An electron in a layer with image forces and a magnetic field: hypervirial bounds

In effective atomic units, H = −½ d²/dz² + 0.25/z + 0.00125z² acts in the 1D continuum region 0 < z < 10, with ψ = 0 on both walls. The 1/z term is the repulsion from an image charge. A magnetic field B = 0.05 lies in the plane of the walls, and the momentum along them centres its parabola at z = 0. Use moments of the density to locate E, the second level, and its force on the wall at z = R = 10, meaning −∂E/∂R at fixed potential.

Bounds, including intermediate ones, are rounded outwards (lower ones down, upper ones up). Gaps come from the printed numbers.

With z = 10x and e = 200E, u = ψ obeys −u″ + Qu = eu, where Q = 5/x + 25x². Let ∫u² dx = 1 and w = u′(1)². For g(0) = 0, the commutator with g∂ + ∂g gives ⟨Dg⟩ = g(1)w, where Dg = ½g‴ + 2(e − Q)g′ − Q′g. So
  g = x: w = 2e − 5⟨1/x⟩ − 100⟨x²⟩
  g = x²: w = 4e⟨x⟩ − 15 − 150⟨x³⟩
  g = x³: w = 6e⟨x²⟩ + 3 − 25⟨x⟩ − 200⟨x⁴⟩
  g = x⁴: w = 8e⟨x³⟩ + 12⟨x⟩ − 35⟨x²⟩ − 250⟨x⁵⟩
  g = x⁵: w = 10e⟨x⁴⟩ + 30⟨x²⟩ − 45⟨x³⟩ − 300⟨x⁶⟩
  g = x⁶: w = 12e⟨x⁵⟩ + 60⟨x³⟩ − 55⟨x⁴⟩ − 350⟨x⁷⟩
  g = x⁷: w = 14e⟨x⁶⟩ + 105⟨x⁴⟩ − 65⟨x⁵⟩ − 400⟨x⁸⟩
  g = x⁸: w = 16e⟨x⁷⟩ + 168⟨x⁵⟩ − 75⟨x⁶⟩ − 450⟨x⁹⟩
If Dg > 0 inside and g(1) ≤ 0, the two sides have opposite signs, so no level has that e. Dg is linear in e, so checking two energies excludes all between. The windows below are placed knowing the levels, from local-energy bounds.

g = −x − 5x² − 97x³ + 702x⁴ − 1608x⁵ + 1690x⁶ − 843x⁷ + 162x⁸ has g(1) = 0 and
  x·Dg = e(−2x − 20x² − 582x³ + 5616x⁴ − 16080x⁵ + 20280x⁶ − 11802x⁷ + 2592x⁸) + 5 − 216x + 10849x² − 72710x³ + 174510x⁴ − 162065x⁵ − 93489x⁶ + 470250x⁷ − 591500x⁸ + 337200x⁹ − 72900x¹⁰.
At e = 39 that is 5 − 294x + 10069x² − 95408x³ + 393534x⁴ − 789185x⁵ + 697431x⁶ + 9972x⁷ − 490412x⁸ + 337200x⁹ − 72900x¹⁰, which stays above 0.54 on 0 < x < 1, coming closest near x = 0.27.
At e = 42 that is 5 − 300x + 10009x² − 97154x³ + 410382x⁴ − 837425x⁵ + 758271x⁶ − 25434x⁷ − 482636x⁸ + 337200x⁹ − 72900x¹⁰, which stays above 0.19 on 0 < x < 1, coming closest near x = 0.25.
This excludes 39 ≤ e ≤ 42.

g = −7x² − 11x³ − 98x⁴ + 1407x⁵ − 4276x⁶ + 5671x⁷ − 3541x⁸ + 855x⁹ has g(1) = 0 and
  x·Dg = e(−28x² − 66x³ − 784x⁴ + 14070x⁵ − 51312x⁶ + 79394x⁷ − 56656x⁸ + 15390x⁹) + 72x − 901x² + 45640x³ − 318825x⁴ + 832835x⁵ − 939003x⁶ + 58935x⁷ + 1423925x⁸ − 2268400x⁹ + 1593450x¹⁰ − 427500x¹¹.
At e = 47 that is 72x − 2217x² + 42538x³ − 355673x⁴ + 1494125x⁵ − 3350667x⁶ + 3790453x⁷ − 1238907x⁸ − 1545070x⁹ + 1593450x¹⁰ − 427500x¹¹, which stays above 8.7x on 0 < x < 1, coming closest near x = 0.59.
At e = 52 that is 72x − 2357x² + 42208x³ − 359593x⁴ + 1564475x⁵ − 3607227x⁶ + 4187423x⁷ − 1522187x⁸ − 1468120x⁹ + 1593450x¹⁰ − 427500x¹¹, which stays above 1.8x on 0 < x < 1, coming closest near x = 0.66.
This excludes 47 ≤ e ≤ 52.

Local-energy bounds show that the second level is the only one between e = 52 and 88, with the next Δ ≈ 51.6 higher. For each degree of g, linear programs extend chains of excluded windows inwards from those two values until the steps become small, each aimed part of the way to the known level and checked exactly. On what is left, any g with g(1) = 1 puts w between the extremes of Dg.
degree | new windows | e ≥ | e ≤ | gap/Δ | w ≥ | w ≤ | seconds
4 | 0 | 52 | 88 | 0.70 | – | – | 0.05
6 | 0 | 52 | 88 | 0.70 | – | – | 0.06
8 | 0 | 52 | 88 | 0.70 | – | – | 0.09
10 | 3 | 55 | 88 | 0.64 | – | – | 0.2
12 | 17 | 59.1 | 64.3 | 0.10 | 65 | 82 | 0.5
14 | 17 | 61.0 | 62.6 | 0.031 | 72.5 | 78.1 | 0.7
16 | 14 | 61.63 | 62.50 | 0.017 | 74.9 | 78.0 | 0.7
The best of these give 0.3081 ≤ E ≤ 0.3125, and the force w/(2R³) = w/2000 lies between 0.0374 and 0.0390.

The eigenfunction has e ≈ 62.446, ⟨1/x⟩ ≈ 2.8401, ⟨x⟩ ≈ 0.51330 and ⟨x²⟩ ≈ 0.32943 (uncertified), so the first relation reads w ≈ 124.892 − 14.201 − 32.943 ≈ 77.7.